Weighted clusters for the spin-1/2 Heisenberg model in a field on the columnar dimer square lattice, J = (0.3, 1, 0.6), h = 0.8

Spins 1/2 sit on the infinite columnar dimer square lattice. Its 2D cell has two sites (A1, A2), and A2(−1,0) is A2 shifted by (−1,0) cells. Each cell's four bonds form three symmetry classes:
class 1, J₁ = 0.3: A1–A2 (making dimers)
class 2, J₂ = 1: A1–A2(−1,0) (making dimers)
class 3, J₃ = 0.6: A1–A1(0,1), A2–A2(0,1) (making chains)
H = Σ J Sᵢ·Sⱼ − h Σ Sᶻᵢ counts each bond once, with h = 0.8 and ħ = 1. Bound the ground-state energy per site, e.

Bounds are rounded outwards (lower ones down, upper ones up), and a tiny safety margin can shift even round values. Unless stated otherwise, gaps and percentages come from the printed numbers.

Let c₁, c₂, c₃ be the means of ⟨S·S⟩ over each class and m that of ⟨Sᶻ⟩ over the sites. Then e = 0.15 c₁ + 0.5 c₂ + 0.6 c₃ − 0.8 m. Let each bond take the field 0.32 |J| from each end. One bond splits by its total Sᶻ, with levels −0.225, 0.075, −0.021, 0.171 in class 1; −0.75, 0.25, −0.07, 0.57 in class 2; −0.45, 0.15, −0.042, 0.342 in class 3. Term by term, e ≥ −(1/2) × 0.225 − (1/2) × 0.75 − 0.45 = −0.9375.

Any state bounds e from above. These repeat a unit along the given cell vectors, perhaps with commuting or disjoint gates on top, so that interval arithmetic can evaluate them on the infinite lattice.
optimized unit | repeated by | e ≤
four unentangled spins | (1,0) (0,2) | −0.3764
four spins with 8 commuting gates exp(−iθSᶻSᶻ), one a bond, in local axes | (1,0) (0,2) | −0.4645
one 16-site and one 8-site cluster | (2,−4) (1,4) | −0.4712
one 16-site cluster joined by two 4-site gates | (2,0) (0,4) | −0.4798

For Anderson's cluster bound, spread one cell's total couplings, 0.3 for c₁, 1 for c₂, 1.2 for c₃ and −1.6 for m, over the matching terms in a cluster, to make an operator W. Averaged over its symmetry copies, ⟨W⟩ = 2e in the ground state, so e ≥ λ/2 for its lowest eigenvalue λ. The weights can be tuned, and other terms added with weights that cancel over equivalent places, since neither changes that average. These are five of 38 clusters tried with tuned weights, each the best trade-off of bound and simplicity in its size range, except IV, picked as a weaker contrast:
I, A1 with its four neighbours and two further sites: A1, A2(−1,0), A2, A1(0,1), A1(0,−1), A2(−1,1), A2(−1,−1)
II, a class-2 bond with its six neighbours: A1, A2(−1,0), A2, A1(−1,0), A1(0,1), A1(0,−1), A2(−1,1), A2(−1,−1)
III, a square with its eight neighbours: A1, A1(0,1), A2(−1,1), A2(−1,0), A1(0,−1), A1(0,2), A2(−1,−1), A2(−1,2), A2, A1(−1,0), A2(0,1), A1(−1,1)
IV, a square with its eight neighbours: A1, A2, A2(0,1), A1(0,1), A1(0,−1), A2(0,−1), A1(0,2), A2(0,2), A1(1,0), A2(−1,0), A1(1,1), A2(−1,1)
V, a class-3 bond with its six neighbours and six further sites: A1, A1(0,1), A2(−1,0), A2(−1,1), A2, A2(0,1), A1(0,−1), A1(0,2), A2(−1,−1), A2(−1,2), A1(−1,0), A1(−1,1), A1(1,0), A1(1,1)

The table has certified lower bounds on e, with the number of free weights in brackets. The gap is from a row's best bound to the best trial state's energy, relative to that energy's magnitude, 0.4798.
cluster | sites | bonds by class | equal weights | tuned weights | added pair terms | added three-site terms | gap | seconds
I | 7 | 1+3+4 | −0.5791 | −0.5248 (6) | −0.5209 (14) | −0.5185 (40) | 8.1% | 0.6
II | 8 | 2+3+4 | −0.6042 | −0.5172 (3) | −0.5150 (5) | −0.5125 (9) | 6.8% | 1
III | 12 | 4+4+8 | −0.5588 | −0.5052 (5) | −0.5004 (17) | −0.4976 (73) | 3.7% | 28
IV | 12 | 4+4+8 | −0.5720 | −0.5125 (5) | −0.5068 (17) | −0.5005 (73) | 4.3% | 13
V | 14 | 4+6+9 | −0.5389 | −0.5028 (15) | −0.4977 (73)* | not run | 3.7% | 67
A * marks a search that stopped early. On III, tuned weights close 68% of the gap from −0.5588, added pair terms 6.1% and added three-site terms 3.5%.

Number the sites of III from 1 to 12. Each row's terms share its weight evenly.
for | terms | equal weight | mean in a ground state of that W | tuned weight
c₁ | 1–9, 2–11, 3–12, 4–10 | 0.3 | −0.213 | 0.3
c₂ | 1–4, 2–3 | 0.5 | −0.502 | 0.86
c₂ | 5–7, 6–8 | 0.5 | −0.630 | 0.14
c₃ | 1–2, 3–4 | 0.3 | −0.259 | 0.59
c₃ | 1–5, 2–6, 3–8, 4–7 | 0.6 | −0.275 | 0.62
c₃ | 9–11, 10–12 | 0.3 | −0.371 | −0.01
m | 1, 2, 3, 4 | −8/15 | 0.042 | −1.28
m | 5, 6, 7, 8 | −8/15 | 0.026 | −0.27
m | 9, 10, 11, 12 | −8/15 | 0.182 | −0.05
Equal weights let m be 0.026 on site 5 but 0.182 on the equivalent site 9. Tuning gives these two terms the weights −0.068 and −0.013, and both means become 0.083 in a mixture of the tuned W's lowest states. For total Sᶻ = −1, 0, 1, 2, 3, W's lowest levels are −0.9859, −1.0038, −1.0104, −1.0089, −0.9910, and no other sector goes below the least of them. With these rounded weights, interval Cholesky factorization proves W ≥ −1.0104, so e ≥ −0.5052.

That optimum still tells apart operators that the lattice makes equivalent. Added terms equalize the sets (a), (b) and (c) in turn, each the best of up to four tried, using four of the twelve further free weights.
set | added terms | mean just before its turn | weight
(a) | SˣSˣ + SʸSʸ on 1–12, 2–10, 3–9, 4–11 | −0.174 | 0.1
(a) | SˣSˣ + SʸSʸ on 5–10, 6–12, 7–9, 8–11 | −0.228 | −0.1
(b) | SˣSˣ + SʸSʸ on 1–2, 3–4 | −0.227 | 0.01
(b) | SˣSˣ + SʸSʸ on 1–5, 2–6, 3–8, 4–7 | −0.232 | 0.07
(b) | SˣSˣ + SʸSʸ on 9–11, 10–12 | −0.264 | −0.08
(c) | Sᶻ₁Sᶻ₄, Sᶻ₂Sᶻ₃ | −0.121 | −0.29
(c) | Sᶻ₅Sᶻ₇, Sᶻ₆Sᶻ₈ | −0.113 | 0.29
The nine earlier weights are now 0.3, 1, 0, 0.59, 0.57, 0.04, −1.27, −0.28, −0.05. With this rounding, W ≥ −1.0026, so e ≥ −0.5013, a gain of 0.0039. With unrounded weights, the three steps bring 55.3%, 28.2% and 16.5% of the gain. The table's −0.5004 comes from a separate certificate, with all 17 free weights tuned to seven decimals.

The best lower bound is the table's entry for III with added three-site terms, whose certificate isn't printed. So −0.4976 ≤ e ≤ −0.4798, which is 0.1034 to 0.1212 below the unentangled state's −0.3764. Diagonalizing 16 sites with periods (2,0) (0,4) gives an uncertified −0.4907.
uncertified mean | optimum of cluster III | best trial state | difference × coefficient in e
c₁ | −0.2197 | −0.1485 | 0.0107
c₂ | −0.4395 | −0.4409 | −0.0007
c₃ | −0.2897 | −0.2702 | 0.0117
m | 0.0888 | 0.0937 | −0.0039
The last column adds up to 0.0178, which is cluster III's gap.

Retuning cluster III, without added terms, at other values of h gives these bounds, beside its uncertified means:
h | e ≥ | c₁ | c₂ | c₃ | m
0.2 | −0.4795 | −0.20 | −0.53 | −0.30 | 0.01
0.4 | −0.4832 | −0.21 | −0.52 | −0.30 | 0.03
0.6 | −0.4911 | −0.23 | −0.49 | −0.30 | 0.05
1 | −0.5254 | −0.23 | −0.40 | −0.28 | 0.12
1.2 | −0.5548 | −0.21 | −0.34 | −0.26 | 0.17
1.6 | −0.6356 | −0.14 | −0.22 | −0.18 | 0.25
Used as a trial state at another h, the original ground state has energy e + (−m)(h − 0.8), which can't be below that row's bound. Since e ≤ −0.4798, h = 1.2 gives m ≤ (−0.5548 + 0.4798)/(−0.4) ≤ 0.188 and h = 0.2 gives m ≥ (−0.4795 + 0.4798)/0.6 ≥ 0.000.